Entropy of the four-colouring problem on the stacked square–octagon lattice

The infinite stacked square–octagon lattice has sites A, B, C and D in each cell (x,y,z). The bonds are A–A(0,0,1), A–B, A–C, A–D(0,−1,0), B–B(0,0,1), B–C(−1,0,0), B–D, C–C(0,0,1), C–D, D–D(0,0,1) and their translates, where a bare letter means cell 0. Each site has one of the colours a, b, c, d, and δᵢⱼ is 1 for equal colours and 0 otherwise. The Boltzmann weight has a factor (1 − δᵢⱼ) for each bond. Z sums these weights on a box of N sites with free boundaries. Bound p = lim (ln Z)/N, the entropy per site.

Bounds are rounded outwards (lower ones down, upper ones up), and the gaps between them come from the printed numbers.

Label sublattices by x + y + z mod 2, and give the states a, b, c, d independent probabilities (0, 1/2, 0, 1/2) on A₀, B₁, C₁ and D₀; (1/2, 0, 1/2, 0) on A₁, B₀, C₀ and D₁, which breaks no exclusion. No state has an entropy above p, so p ≥ 0.6931.

Order the sites by z, then y, then x, then letter, and write the weight as a product of one factor W per site, which depends on that site and on a few earlier ones, its shield. Summing over the last site turns its W into a number R(shield), and so on backwards, so each site multiplies Z by between min R and max R. Moving a positive factor from some sites in one W to their translates in another leaves p unchanged, and can make R more even. Each site is numbered 0, and its shield 1, 2, … is the first k of its list, but always includes those before the semicolon, with which it interacts.
A: D(0,−1,0), A(0,0,−1); C(−1,0,0), C(0,0,−1), B(0,0,−1), D(0,0,−1), B(1,0,−1), A(0,1,−1), D(1,−1,0), D(1,0,−1)
B: A, C(−1,0,0), B(0,0,−1); D(0,0,−1), A(0,1,−1), C(0,0,−1), D(−1,0,0), D(0,−1,0), B(0,1,−1), C(0,1,−1)
C: A, C(0,0,−1); B, B(1,0,−1), D(0,0,−1), D(1,−1,0), D(1,0,−1), A(1,0,−1), A(0,1,−1), C(1,0,−1)
D: C, B, D(0,0,−1); A(0,1,−1), C(0,1,−1), B(0,1,−1), D(0,1,−1), A, B(1,1,−1), C(−1,1,−1)
Shield states are listed up to permuting the colours. States that break an exclusion within the shield cannot occur, and are left out.

With nothing moved, only the sites that interact with site 0 matter.
A: W = (1 − δ₀₁)(1 − δ₀₂), so R(aa) = 3, R(ab) = 2.
B: W = (1 − δ₀₁)(1 − δ₀₂)(1 − δ₀₃), so R(aaa) = 3, R(aab) = R(aba) = R(abb) = 2, R(abc) = 1.
C: W = (1 − δ₀₁)(1 − δ₀₂), so R(aa) = 3, R(ab) = 2.
D: W = (1 − δ₀₁)(1 − δ₀₂)(1 − δ₀₃), so R(aaa) = 3, R(aab) = R(aba) = R(abb) = 2, R(abc) = 1.
Hence 2 × 1 × 2 × 1 ≤ e^(4p) ≤ 3 × 3 × 3 × 3, and 0.346 ≤ p ≤ 1.099.

At k = 3, move factors from 1,2 of B to 0,3 of A and 1,2 of D to 0,3 of C.
A: W = (1 − δ₀₁)(1 − δ₀₂) · (3/2)^δ₀₃, so R(aaa) = 3, R(aab) = 3/2 + 2 = 7/2, R(aba) = R(abb) = 2, R(abc) = 3/2 + 1 = 5/2.
B: W = (1 − δ₀₁)(1 − δ₀₂)(1 − δ₀₃) · (2/3)^δ₁₂, so R(aaa) = R(aba) = R(abb) = 3×2/3 = 2, R(aab) = 2×2/3 = 4/3, R(abc) = 1.
C: With the exclusion already obeyed on 1–3, W = (1 − δ₀₁)(1 − δ₀₂) · (3/2)^δ₀₃, so R(aab) = 3/2 + 2 = 7/2, R(abb) = 2, R(abc) = 3/2 + 1 = 5/2.
D: W = (1 − δ₀₁)(1 − δ₀₂)(1 − δ₀₃) · (2/3)^δ₁₂, so R(aaa) = R(aba) = R(abb) = 3×2/3 = 2, R(aab) = 2×2/3 = 4/3, R(abc) = 1.
Hence 2 × 1 × 2 × 1 ≤ e^(4p) ≤ 7/2 × 2 × 7/2 × 2, and 0.346 ≤ p ≤ 0.973.

Next, arbitrary moved factors are optimized for each side separately, the lower one by a local search. The upper bound is then the Markov entropy decomposition, which replaces the entropy per site by that of a site given its shield. Gaps are relative to Δ ≈ 0.748, the midpoint of the best bounds.
k | shield states | p ≥ | p ≤ | gap/Δ | time
2 | 14 | 0.346 | 1.099 | 101% | 0.06 s
3 | 18 | 0.346 | 0.973 | 84% | 0.07 s
4 | 37 | 0.346 | 0.882 | 72% | 0.09 s
5 | 97 | 0.468 | 0.832 | 49% | 0.1 s
6 | 280 | 0.564 | 0.821 | 34% | 0.1 s
7 | 776 | 0.583 | 0.821 | 32% | 0.3 s
8 | 2,185 | 0.612 | 0.812 | 27% | 0.7 s
9 | 7,047 | 0.632 | 0.811 | 24% | 3 s
10 | 19,827 | 0.641 | 0.803 | 22% | 9 s

No lower bound in the table beats the product state's, so the result is 0.6931 ≤ p ≤ 0.803. The Bethe approximation, 0.7355, is not excluded by the bounds. At k = 6, the upper bound is 1.099 with nothing moved, no better with one-site factors, 0.835 with pairs, 0.832 with triples and 0.821 with four-site factors, as with all factors.